Spectral gap of a quantum graph with twelve vertices and 14 wires

The wires are AB, AH, DE, DF, EF, EK, HL of length 1; AD, CG, CJ, GH of length 2; BC, BI, FG of length 4. The Hamiltonian is −d²/dx², with ψ continuous and outgoing slopes that add up to zero at each vertex, so λ₁ = 0. Bound the gap λ₂. Then enclose the next levels.

Bounds are rounded outwards (lower ones down, upper ones up). Percentages and ratios come from the printed bounds.

Cutting BI, CJ, EK or HL disconnects the graph, so rearrangement compares it only with an interval of the same length 27 (Nicaise): λ₂ ≥ π²/729 ≥ 0.0135.

From above, take ψ linear on each wire, with A = 0, B = 4, C = 2, D = −6, E = −7, F = −7, G = −1, H = 0, I = 12, J = 2, K = −7, L = 0.

wire | ℓ | ∫ψ′² | ∫ψ | ∫ψ²
AB | 1 | 16 | 2 | 16/3
AD | 2 | 18 | −6 | 24
AH | 1 | 0 | 0 | 0
BC | 4 | 1 | 12 | 112/3
BI | 4 | 16 | 32 | 832/3
CG | 2 | 9/2 | 1 | 2
CJ | 2 | 0 | 4 | 8
DE | 1 | 1 | −13/2 | 127/3
DF | 1 | 1 | −13/2 | 127/3
EF | 1 | 0 | −7 | 49
EK | 1 | 0 | −7 | 49
FG | 4 | 9 | −16 | 76
GH | 2 | 1/2 | −1 | 2/3
HL | 1 | 0 | 0 | 0
all | 27 | 67 | 1 | 1840/3

With its mean removed, λ₂ ≤ 67/(1840/3 − 1²/27) = 1809/16559 ≤ 0.1093.

On all such functions, ∫ψ′² − 0.105∫ψ² has the diagonal (2.36, 1.185, 0.97, 2.36, 2.895, 2.04, 0.97, 2.36, 0.11, 0.43, 0.965, 0.965) and the off-diagonals −1.0175 for ℓ = 1, −0.535 for ℓ = 2 and −0.32 for ℓ = 4. Of its pivots 2.36, 0.746, 0.833, 2.16, 2.41, 0.631, 0.409, −0.343, 0.867, 0.166, 0.029, 0.502, one is negative, so these functions' gap exceeds 0.105. The rest of a general ψ vanishes at the vertices, adds its energy without a cross term, and costs at least π²/16. By Cauchy–Schwarz, 1/λ₂ ≤ 1/0.105 + 16/π², so λ₂ ≥ 0.08972. Dividing the wires into equal elements, the same two arguments give:

length | nodes | lower | upper | width/upper | time
1 | 25 | 0.09768 | 0.09867 | 1.0% | 3 ms
1/2 | 52 | 0.09782 | 0.09807 | 0.25% | 4 ms
1/4 | 106 | 0.097854 | 0.097915 | 0.062% | 10 ms
1/8 | 214 | 0.097862 | 0.097878 | 0.016% | 30 ms

On a wire of length ℓ, a solution of energy k² is fixed by its end values, which allows an exact count. The number of levels below k² is Σ⌊kℓ/π⌋ plus the number of negative Gaussian pivots of the vertex matrix with diagonal Σ cot kℓ and off-diagonals −1/sin kℓ.

Here every kℓ is below π, so only the pivots count.

k | pivots, A to L | count
0.31283 | 7.57, 2.36, 2.63, 6.91, 7.75, 2.04, 1.26, −1.39, 2.46, 0.457, 0.016, 0.012 | 1
0.31284 | 7.57, 2.36, 2.63, 6.91, 7.75, 2.04, 1.26, −1.39, 2.46, 0.457, 0.016, −0.020 | 2

The count alone gives 0.0978626 ≤ λ₂ ≤ 0.0978689, and its lower bound is 7.2 times the first one.

The same count encloses the next levels, here beside Friedlander's lower bound (nπ/54)² and the levels ((n − 1)π/27)² of an interval, which are no bound in general.

n | Friedlander | interval | lower | upper
3 | 0.0304 | 0.0542 | 0.1248 | 0.1250
4 | 0.0541 | 0.122 | 0.2984 | 0.2985
5 | 0.0846 | 0.217 | 0.3533 | 0.3534
6 | 0.121 | 0.338 | 0.5253 | 0.5254
7 | 0.165 | 0.487 | 0.8418 | 0.8419
8 | 0.216 | 0.663 | 1.050 | 1.051
9 | 0.274 | 0.866 | 1.232 | 1.233
10 | 0.338 | 1.10 | 1.511 | 1.512
11 | 0.409 | 1.35 | 1.857 | 1.858
12 | 0.487 | 1.64 | 1.989 | 1.990